Thermal magnetization of the spin-½ XY antiferromagnet in a field on the two-sided comb at T = 8

The infinite two-sided comb has sites A, B and C in each cell (x). The bonds are A–A(1), A–B, A–C and their translates, where a bare letter means cell 0. Each site has Pauli matrices X, Y, Z, and H is the sum of XᵢXⱼ + YᵢYⱼ over bonds and −2 Zᵢ over sites. Bound ⟨Z₁⟩, where spin 1 is on A, in any equilibrium state at temperature T = 8 that has all of H's symmetries.

Bounds are rounded outwards (lower ones down, upper ones up), unless marked "about". Gaps come from the printed numbers.

In equilibrium no local operator a can lower the free energy, which gives the energy–entropy balance ⟨a†[H,a]⟩/T ≥ ⟨a†a⟩ ln(⟨a†a⟩/⟨aa†⟩). The right side is convex, and so at least its tangent (1 + t)⟨a†a⟩ − c⟨aa†⟩ whenever c ≥ eᵗ.

Number the nearby sites 2 = A(1), 3 = A(−1), 4 = B, 5 = C, 6 = A(2), 7 = B(1), 8 = C(1). Then [H, X₁] = −2iZ₁Y₂ − 2iZ₁Y₃ − 2iZ₁Y₄ − 2iZ₁Y₅ − 4iY₁ and [H, Z₁] = −2iY₁X₂ − 2iY₁X₃ + 2iX₁Y₂ + 2iX₁Y₃ − 2iY₁X₄ + 2iX₁Y₄ − 2iY₁X₅ + 2iX₁Y₅, and so on. Symmetry, with complex conjugation, reduces the averages needed below to m₁ = ⟨Z₁⟩, m₂ = ⟨X₁X₂⟩, m₃ = ⟨Z₁Z₂⟩, m₄ = ⟨X₁X₄⟩, m₅ = ⟨Z₁X₂X₃⟩, m₆ = ⟨Z₁X₂X₄⟩, m₇ = ⟨X₂X₃⟩, m₈ = ⟨X₂X₄⟩, m₉ = ⟨X₁X₂Z₃⟩ and m₁₀ = ⟨X₁Z₂X₄⟩. Each inequality is scaled to whole numbers.

For a lower bound:
a = X₂ + iY₂ − X₁ − iY₁ has ⟨a†a⟩ = 4 − 4m₁ − 4m₂, ⟨aa†⟩ = 4 + 4m₁ − 4m₂ and ⟨a†[H,a]⟩ = −16 + 24m₁ − 8m₃ − 16m₄ + 8m₅ + 16m₆, and with t = 1/8, c = 17/15 gives −59 + 361m₁ − m₂ − 30m₃ − 60m₄ + 30m₅ + 60m₆ ≥ 0.
a = X₂ + iY₂ + X₁ + iY₁ has ⟨a†a⟩ = 4 − 4m₁ + 4m₂, ⟨aa†⟩ = 4 + 4m₁ + 4m₂ and ⟨a†[H,a]⟩ = −16 + 8m₁ − 32m₂ + 8m₃ − 16m₄ − 8m₅ − 16m₆, and with t = 1/4, c = 9/7 gives −13 + 78m₁ − 27m₂ + 7m₃ − 14m₄ − 7m₅ − 14m₆ ≥ 0.
a = X₂ + iY₂ − X₁Z₂ − iY₁Z₂ has ⟨a†a⟩ = 4 − 4m₁ − 4m₂, ⟨aa†⟩ = 4 + 4m₁ + 4m₂ and ⟨a†[H,a]⟩ = −8 + 8m₁ − 8m₂ − 32m₄ + 8m₇ + 16m₈ + 8m₉ + 16m₁₀, and with t = 1, c = 11/4 gives 2 + 20m₁ + 18m₂ − 4m₄ + m₇ + 2m₈ + m₉ + 2m₁₀ ≥ 0.
Added with weights 1, 4, 6, these make −99 + 793m₁ − m₂ − 2m₃ − 140m₄ + 2m₅ + 4m₆ + 6m₇ + 12m₈ + 6m₉ + 12m₁₀ ≥ 0. As no m exceeds 1 in size, m₁ ≥ −86/793, about −0.108.

For an upper bound:
a = X₂ − iY₂ − X₁ + iY₁ has ⟨a†a⟩ = 4 + 4m₁ − 4m₂, ⟨aa†⟩ = 4 − 4m₁ − 4m₂ and ⟨a†[H,a]⟩ = 16 + 8m₁ − 32m₂ − 8m₃ − 16m₄ − 8m₅ − 16m₆, and with t = 1, c = 11/4 gives 5 − 18m₁ − 7m₂ − m₃ − 2m₄ − m₅ − 2m₆ ≥ 0.
a = X₂ − iY₂ + X₁ − iY₁ has ⟨a†a⟩ = 4 + 4m₁ + 4m₂, ⟨aa†⟩ = 4 − 4m₁ + 4m₂ and ⟨a†[H,a]⟩ = 16 + 24m₁ + 8m₃ − 16m₄ + 8m₅ + 16m₆, and with t = 3/2, c = 9/2 gives 10 − 25m₁ + 8m₂ + m₃ − 2m₄ + m₅ + 2m₆ ≥ 0.
Added with weights 7, 6, these make 95 − 276m₁ − m₂ − m₃ − 26m₄ − m₅ − 2m₆ ≥ 0. As no m exceeds 1 in size, m₁ ≤ 21/46, about 0.457.

Imposing this for every a on k connected sites, at 12 equally spaced t up to ±1.1, with stationarity and positive density matrices on k + 1 sites, is a semidefinite program. Gaps are relative to a 14-site cluster's uncertified 0.23.
k | shapes of k sites | unknown averages | m₁ ≥ | m₁ ≤ | gap | time
1 | 2 | 6 | −0.150 | 0.438 | 256% | 0.4 s
2 | 2 | 22 | 0.167 | 0.288 | 53% | 0.3 s
3 | 3 | 110 | 0.196 | 0.264 | 30% | 3 s

At k = 3, the range is [−1.000, 1.000] without the balance inequalities, [0.196, 0.389] with only the negative t, [0.164, 0.265] with only the positive t, and [0.191, 0.265] with four t up to ±0.9. Leaving out stationarity gives [0.187, 0.275]. At other temperatures, with the t spaced to suit, it is [0.059, 0.065] at T = 32, [0.113, 0.132] at T = 16, [0.273, 0.472] at T = 4 and [0.256, 0.665] at T = 2.